One electron on the bare nuclei of C₂H₆FP (SMILES CC(F)P)

The 10 nuclei of C₂H₆FP are fixed by this idealized Z-matrix, in bohr and degrees:
C1
C2 C1 2.85
F3 C2 2.55 C1 109
P4 C2 3.45 C1 115 F3 110
H5 C1 2.05 C2 112 F3 −55
H6 C1 2.05 C2 112 F3 −175
H7 C1 2.05 C2 110 F3 65
H8 C2 2.05 C1 112 H5 −175
H9 P4 2.65 C2 97 C1 −165
H10 P4 2.65 C2 97 C1 −70
One nonrelativistic electron in ℝ³ has H = −½Δ − Σ Zᵢ/rᵢ in atomic units. We enclose the deepest levels of this ion, C₂H₆FP⁴¹⁺.

Bounds are rounded outwards (lower ones down, upper ones up). Percentages come from the printed numbers.

Near a nucleus Z, the other 9 attract by Φ + U₁ + U₂ + …, where the multipole Uₗ has the angular mean square (Mₗrˡ)²/(2l+1), so M₁ is the field. Its 1s level should be near e = −Z²/2 − Φ. Distances are shown rounded, but all sums use them unrounded.
F3: Φ = 6/4.40 + 6/2.55 + 15/4.60 + 1/4.89 + 1/6.19 + 1/4.98 + 1/3.74 + 1/4.69 + 1/4.63 ≈ 8.242, so e ≈ −48.742. The fields, 0.92 from C2, 0.71 from P4, 0.31 from C1, 0.071 from H8 and 5 more, combine to M₁ = 1.87; M₂ = 0.446 and M₃ = 0.136.
P4: Φ = 6/5.32 + 6/3.45 + 9/4.60 + 1/5.69 + 1/5.84 + 1/7.11 + 1/4.64 + 2×1/2.65 ≈ 6.282, so e ≈ −118.782. The fields, 0.50 from C2, 0.43 from F3, 0.21 from C1, 0.14 from H9 and 5 more, combine to M₁ = 1.17; M₂ = 0.191 and M₃ = 0.062.

Cutting space into disjoint balls and their exterior, with Neumann conditions, lowers every level. For a nucleus alone in a ball of radius d, the slopes of hydrogen's regular s and p solutions at Zd give floors, in units of Z²: P (d = 1) has its first two levels above −0.501×225 and −0.126×225; F (d = 1.1) has its first two levels above −0.501×81 and −0.142×81; C (d = 0.7) has no level under −0.522×36; H (d = 0.6) has no level under −2.557. In P4's ball the others attract by at most Σ Z/(distance − 1) ≈ 6/4.32 + 6/2.45 + 9/3.60 + 1/4.69 + 1/4.84 + 1/6.11 + 1/3.64 + 2×1/1.65, which rounds up to 8.5. The exterior's potential is harmonic, so it is lowest on some ball's surface. For each ball, here are that attraction, the floors under its first two levels, and the floor under the potential on its surface.
ball | others | first | second | surface
C1 | 11.4 | −30.2 | – | −20.0
C2 | 15.3 | −34.1 | – | −23.9
F3 | 12.0 | −52.6 | −23.6 | −20.2
P4 | 8.5 | −121.3 | −36.9 | −23.5
H8 (the worst H) | 13.6 | −16.2 | – | −15.3
So at most 2 levels lie under ρ = −36.9, set by P4's second level, and the ground energy is at least −121.3, against −882 for the united atom. The balls tried give no ρ a full hartree above the 1s levels of C, so those aren't enclosed.

With that count, Temple's lower bound lies about σ²/(−36.9 − e) under the energy of a trial function with variance σ². A plain 1s has σ² ≈ M₁²/Z² + 9M₂²/2Z⁴ + 45M₃²/Z⁶. The factor 1 + Σ Uₗ(1/(lZ²) + r/((l+1)Z)), over l ≤ L, cancels those multipoles and gains about 9M₁²/4Z⁴ + 15M₂²/2Z⁶ + 525M₃²/8Z⁸.
F3: σ² ≈ 1.87²/81 + 0.446²/1458 + 0.136²/11810 ≈ 0.043, and with every remainder bounded it is at most 0.044, costing 0.044/11.8 = 0.0037. Polarizing gains 0.0012 + 2.8×10⁻⁶ + 2.8×10⁻⁸, and leaves σ² ≤ 0.00020, 1.4×10⁻⁵, 1.1×10⁻⁵ for L = 1, 2, 3.
P4: σ² ≈ 1.17²/225 + 0.191²/11250 + 0.062²/253125 ≈ 0.0061, and with every remainder bounded it is at most 0.0062, costing 0.0062/81.9 = 7.6×10⁻⁵. Polarizing gains 6.1×10⁻⁵ + 2.4×10⁻⁸ + 9.8×10⁻¹¹, and leaves σ² ≤ 3.7×10⁻⁶, 4.4×10⁻⁸, 2.8×10⁻⁸ for L = 1, 2, 3.

Lehmann's method treats the 2 functions together: if (H−λ)(H−ρ) is negative on the span of m of them, m levels lie between λ and ρ. Terms between sites are bounded by Cauchy–Schwarz. This and Ritz's upper bounds take 0.2 s of interval arithmetic. The table has each level's enclosure without polarization, its widths before rounding as L grows, and the best enclosure.
level | near | L=0 | widths at L=1, 2, 3 | best | width/Φ
1 | P4 | [−118.781744, −118.781668] | 4×10⁻⁸, 5×10⁻¹⁰, 3×10⁻¹⁰ | [−118.781729855, −118.781729854] | 2×10⁻⁸%
2 | F3 | [−48.7459, −48.7421] | 2×10⁻⁵, 1×10⁻⁶, 8×10⁻⁷ | [−48.7433707, −48.7433698] | 1×10⁻⁵%

To more digits F3's e is in [−48.7421675, −48.7421674], so level 2 lies between 0.00120 and 0.00121 below it. The balls' −121.3 was 2.1% too low.